A donor in an oblate valley

The masses along x, y and z are 1, 1 and 0.5. In effective atomic units H = ½p_x² + ½p_y² + p_z² − 1/r. Enclose E, the lowest level with L_z = m = 0 and even parity under z → −z, in the 3D continuum.

Bounds are rounded outwards (lower ones down, upper ones up). Gaps and percentages come from the printed numbers.

Lowering every inverse mass to 1 leaves a Coulomb level with n = 1, so E ≥ −1/(2·1·1²) ≥ −0.5000. From above, the trial function e^(−λr) with nℓ = 1s has ⟨H⟩ = (2/3)λ² − λ, and λ = 0.75 gives E ≤ −0.375.

To prove E ≥ ε, show that H − ε has no negative eigenvalue. For a share t of the kinetic energy, write H − ε = [t(p² + λ²)/2 − 1/r] + W. The bracket is diagonal in the Sturmians, which are Coulomb functions with the common exponent λ and ⟨1/r⟩ = 1. Its entries are tλn − 1, with n = radial nodes + ℓ + 1, so only the first few are negative. W is a sum of squares ‖Xψ‖². Projecting each Xψ on a few Sturmians can only lower it, and leaves a finite matrix (Bazley–Fox).

Take t = 1, λ = 0.89 and ε = −0.3961, so that W = 0.5p_z² + 0.00005. Drop the last term, which is positive. Let c₁ to c₁₂ be ψ's coefficients on (nℓ) = 1s, 2s, 3s, 3d, 4s, 4d, 5s, 5d, 5g, 6s, 6d, 6g. The bracket is nonnegative on all others, and on these it gives
  −0.11c₁² + 0.78c₂² + 1.67c₃² + 1.67c₄² + 2.56c₅² + 2.56c₆² + 3.45c₇² + 3.45c₈² + 3.45c₉² + 4.34c₁₀² + 4.34c₁₁² + 4.34c₁₂².
Projected on n ≤ 5, the term in p_z² adds
  0.1441(c₁ + (31√2/68)c₂ − (3√3/34)c₃ − (21√6/34)c₄ − (4/17)c₅ − (14/17)c₆ − (5√5/34)c₇ − (5√14/34)c₈ − (5√6/68)c₁₀ − (√21/17)c₁₁)²
  + 0.2029(c₂ + (25√6/93)c₃ + (10√3/93)c₄ − (8√2/31)c₅ − (28√2/31)c₆ − (5√10/31)c₇ − (10√7/31)c₈ − (5√3/31)c₁₀ − (2√42/31)c₁₁)²
  + 0.2392(c₃ + (√2/5)c₄ + (3√3/10)c₅ + (3√3/25)c₆ − (√15/5)c₇ − (√42/5)c₈ − (3√2/10)c₁₀ − (6√7/25)c₁₁)²
  + 0.3338(c₄ + (2√6/15)c₆ − (√21/21)c₈ − (8√105/63)c₉ − (√14/35)c₁₁ − (4√42/63)c₁₂)²
  + 0.2225(c₅ + (2/5)c₆ − (√6/3)c₁₀ − (4√21/15)c₁₁)²
  + 0.3204(c₆ − (√21/14)c₁₁ − (10√7/21)c₁₂)².
The sum has the diagonal 0.0341, 1.04, 2.00, 2.36, 2.88, 3.39, 3.66, 4.06, 4.02, 4.55, 4.85, 4.91. Eliminating c₁₂ down to c₁ gives the pivots 4.91, 4.85, 4.53, 4.01, 4.03, 3.62, 3.33, 2.84, 2.29, 1.93, 0.984, 0.0032. With no negative pivots, E ≥ −0.3961.

Now every square is projected on n ≤ N + 1 and ℓ ≤ max ℓ + 1. The upper bound is Rayleigh–Ritz's on n ≤ N, with its own λ, and both are checked in interval arithmetic.
N | max ℓ | functions | λ | t | lower | upper | gap/binding | seconds, given λ
1 | 0 | 1 | 0.9 | 0.99997 | −0.411 | −0.375 | 0.092 | 0.03
2 | 1 | 2 | 0.9 | 0.991 | −0.402 | −0.375 | 0.069 | 0.03
3 | 2 | 4 | 0.9 | 0.97 | −0.3962 | −0.3894 | 0.017 | 0.03
5 | 4 | 9 | 0.9 | 0.96 | −0.3928 | −0.39067 | 0.0054 | 0.04
7 | 6 | 16 | 0.9 | 0.96 | −0.39176 | −0.390834 | 0.0024 | 0.04
10 | 9 | 30 | 0.9 | 0.96 | −0.39124 | −0.390863 | 9.6e-4 | 0.04
14 | 10 | 54 | 0.9 | 0.96 | −0.39103 | −0.390877 | 3.9e-4 | 0.04
20 | 12 | 98 | 0.9 | 0.96 | −0.390937 | −0.3908795 | 1.5e-4 | 0.05
28 | 15 | 168 | 0.9 | 0.96 | −0.390903 | −0.3908799 | 5.9e-5 | 0.08
40 | 19 | 310 | 0.9 | 0.96 | −0.3908881 | −0.3908800 | 2.1e-5 | 0.2
56 | 24 | 572 | 0.9 | 0.96 | −0.3908831 | −0.3908800 | 7.9e-6 | 0.5
The binding energy obeys 0.3908800 ≤ −E ≤ 0.3908831, and relative gaps use its lower end. The earlier lower bounds fall short of the best upper one by 28% (heaviest mass) and 1.3% (the worked projection).

At N = 40 and ε = −0.3908881, W = 0.02(p_x² + p_y²) + 0.52p_z² + 0.0020881. Without the term in p_x² + p_y², the bound is −0.401; without p_z², the bound is −0.51.

Keeping only the lowest angular momenta, at N = 40 and the same λ, with t searched afresh:
max ℓ | its weight in ψ at N = 56 (uncertified) | lower | upper
0 | 0.9820 | −0.3940 | −0.374
2 | 0.0176 | −0.390963 | −0.39046
4 | 3.0e-4 | −0.3908899 | −0.390870
6 | 5.4e-6 | −0.3908882 | −0.3908797
8 | 1.1e-7 | −0.3908882 | −0.3908800

The best Ritz function's moments (uncertified), with the first trial's in brackets, are ⟨1/r⟩ ≈ 0.782 (0.750), ⟨x² + y²⟩ ≈ 2.71 (3.56), ⟨z²⟩ ≈ 2.31 (1.78), ⟨p_x² + p_y²⟩ ≈ 0.487 (0.375) and ⟨p_z²⟩ ≈ 0.147 (0.188).

Other levels, bounded the same way:
sector | level | lower | upper | level − E ≥ | ≤
m = 0, odd in z | 1 | −0.08082 | −0.08080 | 0.31006 | 0.31009
m = 1, even in z | 1 | −0.10728 | −0.10727 | 0.28360 | 0.28362
m = 1, odd in z | 1 | −0.04033 | −0.04032 | 0.35055 | 0.35057

The sector's lowest level of H + gp_z² is concave in g, and its slope is the mean ⟨p_z²⟩. So the chords between lower bounds at ±g and E ≤ −0.3908800 enclose that mean.
g | lower at g | lower at −g | mean ≥ | ≤
0.3 | −0.3532730 | −0.4453669 | 0.125 | 0.182
0.03 | −0.3865382 | −0.3953884 | 0.1447 | 0.1503
0.003 | −0.3904416 | −0.3913263 | 0.1461 | 0.1488